Spectral gap of a quantum tree with twelve vertices and eleven wires

The wires are AB, AD, AK, BC, DG, FH, HI of length 1; BE, DF, FL, HJ of length 2. The Hamiltonian is −d²/dx², with ψ continuous and outgoing slopes that add up to zero at each vertex, so λ₁ = 0. Bound the gap λ₂. Then enclose the next levels.

Bounds are rounded outwards (lower ones down, upper ones up). Percentages and ratios come from the printed bounds.

Cutting any wire disconnects the graph, so rearrangement compares it only with an interval of the same length 15 (Nicaise): λ₂ ≥ π²/225 ≥ 0.0438.

From above, take ψ linear on each wire, with A = 7, B = 10, C = 11, D = 3, E = 12, F = −6, G = 3, H = −9, I = −10, J = −11, K = 7, L = −8.

wire | ℓ | ∫ψ′² | ∫ψ | ∫ψ²
AB | 1 | 9 | 17/2 | 73
AD | 1 | 16 | 5 | 79/3
AK | 1 | 0 | 7 | 49
BC | 1 | 1 | 21/2 | 331/3
BE | 2 | 2 | 22 | 728/3
DF | 2 | 81/2 | −3 | 18
DG | 1 | 0 | 3 | 9
FH | 1 | 9 | −15/2 | 57
FL | 2 | 2 | −14 | 296/3
HI | 1 | 1 | −19/2 | 271/3
HJ | 2 | 2 | −20 | 602/3
all | 15 | 165/2 | 2 | 975

With its mean removed, λ₂ ≤ (165/2)/(975 − 2²/15) = 2475/29242 ≤ 0.08464.

On all such functions, ∫ψ′² − 0.081∫ψ² has the diagonal (2.919, 2.392, 0.973, 2.392, 0.446, 1.865, 0.973, 2.392, 0.973, 0.446, 0.973, 0.446) and the off-diagonals −1.0135 for ℓ = 1 and −0.527 for ℓ = 2. Of its pivots 2.92, 2.04, 0.470, 1.91, 0.145, 1.70, 0.310, 1.67, 0.360, −0.0025, 46.0, 0.038, one is negative, so these functions' gap exceeds 0.081. The rest of a general ψ vanishes at the vertices, adds its energy without a cross term, and costs at least π²/4. By Cauchy–Schwarz, 1/λ₂ ≤ 1/0.081 + 4/π², so λ₂ ≥ 0.07842. Dividing the wires into equal elements, the same two arguments give:

length | nodes | lower | upper | width/upper | time
1 | 16 | 0.08174 | 0.08243 | 0.84% | 2 ms
1/2 | 31 | 0.08183 | 0.08201 | 0.22% | 3 ms
1/4 | 61 | 0.081857 | 0.081900 | 0.053% | 5 ms
1/8 | 121 | 0.081862 | 0.081874 | 0.015% | 10 ms

On a wire of length ℓ, a solution of energy k² is fixed by its end values, which allows an exact count. The number of levels below k² is Σ⌊kℓ/π⌋ plus the number of negative Gaussian pivots of the vertex matrix with diagonal Σ cot kℓ and off-diagonals −1/sin kℓ.

Here every kℓ is below π, so only the pivots count.

k | pivots, A to L | count
0.28612 | 10.2, 7.12, 1.64, 6.68, 0.491, 5.92, 1.06, 5.81, 1.24, −0.055, 26.5, 7.4×10⁻⁶ | 1
0.28613 | 10.2, 7.12, 1.64, 6.68, 0.491, 5.92, 1.06, 5.81, 1.24, −0.055, 26.4, −0.00034 | 2

The count alone gives 0.0818646 ≤ λ₂ ≤ 0.0818704, and its lower bound is 1.9 times the first one.

The same count encloses the next levels, here beside Friedlander's lower bound (nπ/30)² and the levels ((n − 1)π/15)² of an interval, which are no bound in general.

n | Friedlander | interval | lower | upper
3 | 0.0986 | 0.175 | 0.3368 | 0.3369
4 | 0.175 | 0.395 | 0.4572 | 0.4573
5 | 0.274 | 0.702 | 0.9371 | 0.9372
6 | 0.394 | 1.10 | 1.108 | 1.110
7 | 0.537 | 1.58 | 1.375 | 1.377
8 | 0.701 | 2.15 | 1.776 | 1.777
9 | 0.888 | 2.81 | 3.271 | 3.273
10 | 1.09 | 3.55 | 3.874 | 3.876
11 | 1.32 | 4.39 | 4.361 | 4.363
12 | 1.57 | 5.31 | 4.724 | 4.725